The minimal polynomial of five Pauli strings on two qubits

Each site has a spin ½ with Pauli matrices X, Y, Z, and a string is a product of these. Without writing a matrix, find the lowest eigenvalue E₀ of
  (a) H = −2Z₁ − X₂ + 2X₁X₂ − 2X₁Z₂ + 2Y₁Z₂
  (b) H = −3Z₁ + 2X₂ − X₁X₂ + X₁Z₂ − 3Y₁Z₂
  (c) H = Z₁ + X₂ + X₁X₂ − X₁Z₂ − Y₁Z₂
  (d) H = −3Z₁ + 3X₂ − X₁X₂ − 3X₁Z₂ + 3Y₁Z₂

Bounds are rounded outwards (lower ones down, upper ones up). Percentages come from the rounded numbers as printed, and are rounded up.

(a) In H², only commuting pairs leave cross terms:
  2(−2Z₁)(−X₂) = 4Z₁X₂
  2(−X₂)(2X₁X₂) = −4X₁
  2(2X₁X₂)(2Y₁Z₂) = 8Z₁Y₂
Multiplying on,
  H² = 17 + 4Z₁X₂ − 4X₁ + 8Z₁Y₂
  H³ = −38Z₁ − 33X₂ + 54X₁X₂ − 34X₁Z₂ + 50Y₁Z₂ − 8Y₁Y₂ − 8X₁Y₂ + 8Z₂ − 16Y₂ + 16Y₁X₂
  H⁴ = 385 + 136Z₁X₂ − 136X₁ + 272Z₁Y₂

Try H⁴ = a + bH + cH² + dH³. Four of the coefficients require
  Z₁X₂: 4c = 136
  Y₁Y₂: −8d = 0
  constant: a + 17c = 385
  Z₁: −2b − 38d = 0
The only solution is a = −193, b = 0, c = 34, d = 0, and it fits every string. No lower degree works, so the eigenvalues are exactly the roots of x⁴ − 34x² + 193. The largest x² is 17 + 4√6 ≈ 26.7980, so E₀ = −√(17 + 4√6).

For comparison, take the state (unnormalized, with Z = 1 on ↑):
  (4 − 5i)|↑↑⟩ + 7|↑↓⟩ + (−3 − 2i)|↓↑⟩ + (−3 + 3i)|↓↓⟩ on sites 1 and 2, with ⟨Z₁⟩ = 59/121, ⟨X₂⟩ = 62/121, ⟨X₁X₂⟩ = −96/121, ⟨X₁Z₂⟩ = 38/121, ⟨Y₁Z₂⟩ = −8/11
This gives ⟨H⟩ = −2·(59/121) − 62/121 + 2·(−96/121) − 2·(38/121) + 2·(−8/11) = −624/121 ≤ −5.1570. So −5.1767 ≤ E₀ ≤ −5.1766, and that state misses at most 0.39% of E₀.

(b) The cross terms are
  2(−3Z₁)(2X₂) = −12Z₁X₂
  2(2X₂)(−X₁X₂) = −4X₁
  2(−X₁X₂)(−3Y₁Z₂) = 6Z₁Y₂
Multiplying on,
  H² = 24 − 12Z₁X₂ − 4X₁ + 6Z₁Y₂
  H³ = −96Z₁ + 88X₂ − 50X₁X₂ + 24X₁Z₂ − 78Y₁Z₂ − 12Y₁Y₂ − 36X₁Y₂ − 4Z₂ − 18Y₂ − 6Y₁X₂
  H⁴ = 772 − 576Z₁X₂ − 192X₁ + 288Z₁Y₂

Try H⁴ = a + bH + cH² + dH³. Four of the coefficients require
  Z₁X₂: −12c = −576
  Y₁Y₂: −12d = 0
  constant: a + 24c = 772
  Z₁: −3b − 96d = 0
The only solution is a = −380, b = 0, c = 48, d = 0, which fits every string and gives x⁴ − 48x² + 380 = (x² − 38)(x² − 10). The factor x² − 38 first vanishes at −√38 ≈ −6.16 and x² − 10 first vanishes at −√10 ≈ −3.16. The lowest root is −√38 ≈ −6.1644.

Dividing out that root leaves q(x) = x³ − √38 x² − 10x + 10√38, with q(E₀) = −56√38, and the projector on the lowest level is
  q(H)/q(E₀) = (1/4)[1 + (33√38/266)Z₁ − (17√38/133)X₂ + (10√38/133)X₁X₂ − (√38/38)X₁Z₂ + (12√38/133)Y₁Z₂ − (6/7)Z₁X₂ − (2/7)X₁ + (3/7)Z₁Y₂ + (3√38/133)Y₁Y₂ + (9√38/133)X₁Y₂ + (√38/133)Z₂ + (9√38/266)Y₂ + (3√38/266)Y₁X₂].
Its trace is 4·(1/4) = 1, the number of ground states, and each coefficient in the bracket is that string's mean over them. As a check, ⟨H⟩ = −3·(33√38/266) + 2·(−17√38/133) − 10√38/133 − √38/38 − 3·(12√38/133) = −√38.

(c) The cross terms are
  2(Z₁)(X₂) = 2Z₁X₂
  2(X₂)(X₁X₂) = 2X₁
  2(X₁X₂)(−Y₁Z₂) = −2Z₁Y₂
Multiplying on,
  H² = 5 + 2Z₁X₂ + 2X₁ − 2Z₁Y₂
  H³ = 7Z₁ + 9X₂ + 9X₁X₂ − 5X₁Z₂ − 7Y₁Z₂ − 2Y₁Y₂ + 2X₁Y₂ − 2Z₂ − 2Y₂ − 2Y₁X₂
  H⁴ = 37 + 20Z₁X₂ + 20X₁ − 20Z₁Y₂

Try H⁴ = a + bH + cH² + dH³. Four of the coefficients require
  Z₁X₂: 2c = 20
  Y₁Y₂: −2d = 0
  constant: a + 5c = 37
  Z₁: b + 7d = 0
The only solution is a = −13, b = 0, c = 10, d = 0, which fits every string and gives x⁴ − 10x² + 13. The largest x² is 5 + 2√3 ≈ 8.4641, so E₀ = −√(5 + 2√3).

For comparison, take the state:
  (2 − i)|↑↑⟩ + (−1 − i)|↑↓⟩ + 4|↓↑⟩ + (−3 + 2i)|↓↓⟩ on sites 1 and 2, with ⟨Z₁⟩ = −11/18, ⟨X₂⟩ = −13/18, ⟨X₁X₂⟩ = −2/3, ⟨X₁Z₂⟩ = 7/18, ⟨Y₁Z₂⟩ = 1/2
This gives ⟨H⟩ = −11/18 − 13/18 − 2/3 − 7/18 − 1/2 = −26/9 ≤ −2.8888. So −2.9094 ≤ E₀ ≤ −2.9093, and that state misses at most 0.71% of E₀.

(d) The cross terms are
  2(−3Z₁)(3X₂) = −18Z₁X₂
  2(3X₂)(−X₁X₂) = −6X₁
  2(−X₁X₂)(3Y₁Z₂) = −6Z₁Y₂
Multiplying on,
  H² = 37 − 18Z₁X₂ − 6X₁ − 6Z₁Y₂
  H³ = −165Z₁ + 171X₂ − 73X₁X₂ − 111X₁Z₂ + 117Y₁Z₂ + 54Y₁Y₂ + 54X₁Y₂ + 18Z₂ + 18Y₂ − 18Y₁X₂
  H⁴ = 1765 − 1332Z₁X₂ − 444X₁ − 444Z₁Y₂

Try H⁴ = a + bH + cH² + dH³. Four of the coefficients require
  Z₁X₂: −18c = −1332
  Y₁Y₂: 54d = 0
  constant: a + 37c = 1765
  Z₁: −3b − 165d = 0
The only solution is a = −973, b = 0, c = 74, d = 0, which fits every string and gives x⁴ − 74x² + 973. The largest x² is 37 + 6√11 ≈ 56.8997, so E₀ = −√(37 + 6√11).

For comparison, take the state:
  (5 − i)|↑↑⟩ − 5|↑↓⟩ − i|↓↑⟩ + (2 − i)|↓↓⟩ on sites 1 and 2, with ⟨Z₁⟩ = 15/19, ⟨X₂⟩ = −16/19, ⟨X₁X₂⟩ = ⟨X₁Z₂⟩ = 22/57, ⟨Y₁Z₂⟩ = −20/57
This gives ⟨H⟩ = −3·(15/19) + 3·(−16/19) − 22/57 − 3·(22/57) + 3·(−20/57) = −427/57 ≤ −7.4912. So −7.5432 ≤ E₀ ≤ −7.5431, and that state misses at most 0.69% of E₀.